Which solvable potential comes closest to the isochrone potential?

In the continuum in three dimensions, H = −½∇² + V(r) (ħ = 1, unit mass), with V(r) = −4/(1 + √(1 + r²)). With n radial nodes, bound the levels (n = 0, ℓ = 0), (n = 1, ℓ = 0), (n = 0, ℓ = 2) and (n = 1, ℓ = 1) by pointwise comparison with solvable potentials. Errors, in brackets, are relative to the binding energy.

Bounds are rounded outwards (lower ones down, upper ones up). Errors and the gap come from the printed numbers.

Let U be V plus the centrifugal term. If U − W ≥ c everywhere, min–max puts each level above c plus W's level, and U − W ≤ c puts it below. Each c is proved in interval arithmetic, for rounded parameters. Only some of the forms tried are listed. On each side the last is the best, leaving aside any that barely improves on a simpler one. Errors are measured from the middle of the node count's interval.

For n = 0, ℓ = 0, U = −4/(1 + √(1 + r²)), and a validated node count gives −1.0616 < E < −1.0615.
- The Coulomb form, W = ½[s(s − 1)/r² − b/r], has the level ½[−b²/(2n + 2s)²]. With s = 1 and b = 1.53: W = −0.765/r and U − W ≥ −0.927, tightest at r ≈ 1.3. Adding ½[−(1.53/2)²] ≈ −0.293 gives E ≥ −1.22 (15%).
- The Pöschl–Teller form, W = ½[α²s(s − 1)/sinh²(αr) − α²b(b + 1) sech²(αr)], has the level ½[−α²(b − s − 2n)²] if b > s + 2n. With α = 0.53, s = 0.97 and b = 2.34: W = −0.004087095/sinh²(0.53r) − 1.09770102 sech²(0.53r) and U − W ≥ −0.8146, tightest at r ≈ 0.64 and 2.2. Adding ½[−(0.53·1.37)²] ≈ −0.2636 gives E ≥ −1.079 (1.6%).
- From below, the search found no gain from moving s away from 1 in the Coulomb form.
- The oscillator form, W = ½[s(s − 1)/r² + b²r²], has the level ½[b(4n + 2s + 1)]. With s = 1 and b = 0.443: W = 0.0981245r² and U − W ≤ −1.624, tightest at r ≈ 1.9. Adding ½[0.443·3] ≈ 0.665 gives E ≤ −0.95 (11%).
- Pöschl–Teller, with α = 0.31, s = 1 and b = 5.57: W = −1.758384945 sech²(0.31r) and U − W ≤ 0.0027, tightest at r ≈ 1.6 and ∞. Adding ½[−(0.31·4.57)²] ≈ −1.0035 gives E ≤ −1.000 (5.8%).
- The trigonometric Rosen–Morse form, W = ½[s(s − 1)α²/sin²(αr) − bα cot(αr)], has the level ½[−b²/(2n + 2s)² + α²(n + s)²] inside a wall at π/α. With α = 0.49, s = 1.46 and b = 2.24: W = 0.08062558/sin²(0.49r) − 0.5488 cot(0.49r) and U − W ≤ −0.9766, tightest at r ≈ 0.73 and 2.5. Adding ½[0.7154² − (2.24/2.92)²] ≈ −0.0383 gives E ≤ −1.014 (4.5%).
- From above, the search found no gain from moving s away from 1 in the oscillator form.
The gap is 6.1%. This is how far the two best curves lie from U:
r | 0.44 | 0.94 | 1.7 | 2.7 | 3.9
probability inside r | 2% | 15% | 51% | 85% | 98%
Pöschl–Teller, below | 0.0169 | 0.0085 | 0.0064 | 0.0091 | 0.0872
trigonometric Rosen–Morse, above | 0.1907 | 0.0115 | 0.0175 | 0.0015 | 0.1042

For n = 1, ℓ = 0, U = −4/(1 + √(1 + r²)), and a validated node count gives −0.5687 < E < −0.5686.
- Coulomb, with s = 1 and b = 3.31: W = −1.655/r and U − W ≥ −0.4216, tightest at r ≈ 2.4. Adding ½[−(3.31/4)²] ≈ −0.3424 gives E ≥ −0.764 (34%).
- Pöschl–Teller, with α = 0.35, s = 0.91 and b = 4.11: W = −0.005016375/sinh²(0.35r) − 1.286378625 sech²(0.35r) and U − W ≥ −0.5101, tightest at r ≈ 0.68 and 4.7. Adding ½[−(0.35·1.2)²] ≈ −0.0882 gives E ≥ −0.599 (5.3%).
- Pöschl–Teller, with α = 0.17, s = 1 and b = 8.63: W = −1.200894705 sech²(0.17r) and U − W ≤ 0.0008, tightest at r ≈ 3.8 and ∞. Adding ½[−(0.17·5.63)²] ≈ −0.4580 gives E ≤ −0.457 (20%).
- Kratzer, with s = 2.75 and b = 7.34: W = 2.40625/r² − 3.67/r and U − W ≤ 0.0006, tightest at r ≈ 2.3 and ∞. Adding ½[−(7.34/7.5)²] ≈ −0.4789 gives E ≤ −0.478 (16%).
- Trigonometric Rosen–Morse, with α = 0.21, s = 1.78 and b = 3.84: W = 0.03061422/sin²(0.21r) − 0.4032 cot(0.21r) and U − W ≤ −0.4649, tightest at r ≈ 0.89 and 5.2. Adding ½[0.5838² − (3.84/5.56)²] ≈ −0.06809 gives E ≤ −0.532 (6.4%).

For n = 0, ℓ = 2, U = −4/(1 + √(1 + r²)) + 3/r², and a validated node count gives −0.47465 < E < −0.47464.
- Coulomb, with s = 3 and b = 4.64: W = 3/r² − 2.32/r and U − W ≥ −0.201, tightest at r ≈ 3.9. Adding ½[−(4.64/6)²] ≈ −0.29902 gives E ≥ −0.501 (5.6%).
- Pöschl–Teller, with α = 0.24, s = 2.51 and b = 4.49: W = 0.10915488/sinh²(0.24r) − 0.70992288 sech²(0.24r) and U − W ≥ −0.36748, tightest at r ≈ 2.5 and 5.3. Adding ½[−(0.24·1.98)²] ≈ −0.11291 gives E ≥ −0.4804 (1.2%).
- Pöschl–Teller, with α = 0.16, s = 3 and b = 8.83: W = 0.0768/sinh²(0.16r) − 1.11102592 sech²(0.16r) and U − W ≤ 0.0004, tightest at r ≈ 4.2 and ∞. Adding ½[−(0.16·5.83)²] ≈ −0.4351 gives E ≤ −0.434 (8.6%).
- Kratzer, with s = 3.98 and b = 7.71: W = 5.9302/r² − 3.855/r and U − W ≤ 0.0002, tightest at r ≈ 3.6 and ∞. Adding ½[−(7.71/7.96)²] ≈ −0.46909 gives E ≤ −0.4688 (1.2%).
- Trigonometric Rosen–Morse, with α = 0.081, s = 3.69 and b = 6.45: W = 0.03256257105/sin²(0.081r) − 0.261225 cot(0.081r) and U − W ≤ −0.13595, tightest at r ≈ 2.5 and 5.6. Adding ½[0.29889² − (6.45/7.38)²] ≈ −0.33726 gives E ≤ −0.4732 (0.30%).

For n = 1, ℓ = 1, U = −4/(1 + √(1 + r²)) + 1/r², and a validated node count gives −0.41719 < E < −0.41718.
- Coulomb, with s = 2 and b = 4.65: W = 1/r² − 2.325/r and U − W ≥ −0.1997, tightest at r ≈ 3.9. Adding ½[−(4.65/6)²] ≈ −0.30031 gives E ≥ −0.501 (20%).
- Pöschl–Teller, with α = 0.25, s = 1.66 and b = 5.09: W = 0.0342375/sinh²(0.25r) − 0.968690625 sech²(0.25r) and U − W ≥ −0.3709, tightest at r ≈ 1.5 and 6.5. Adding ½[−(0.25·1.43)²] ≈ −0.0639 gives E ≥ −0.435 (4.3%).
- Pöschl–Teller, with α = 0.13, s = 2 and b = 10.2: W = 0.0169/sinh²(0.13r) − 0.965328 sech²(0.13r) and U − W ≤ 0.0004, tightest at r ≈ 5.3 and ∞. Adding ½[−(0.13·6.2)²] ≈ −0.3248 gives E ≤ −0.324 (22%).
- Kratzer, with s = 3.3 and b = 7.63: W = 3.795/r² − 3.815/r and U − W ≤ 0.0003, tightest at r ≈ 3.2 and ∞. Adding ½[−(7.63/8.6)²] ≈ −0.3936 gives E ≤ −0.393 (5.8%).
- Trigonometric Rosen–Morse, with α = 0.1, s = 2.79 and b = 5.76: W = 0.0249705/sin²(0.1r) − 0.288 cot(0.1r) and U − W ≤ −0.19342, tightest at r ≈ 1.6 and 6.9. Adding ½[0.379² − (5.76/7.58)²] ≈ −0.21690 gives E ≤ −0.4103 (1.7%).

By these comparisons, the step from (n = 1, ℓ = 0) up to (n = 0, ℓ = 2) is between 0.051 and 0.126, which proves their order.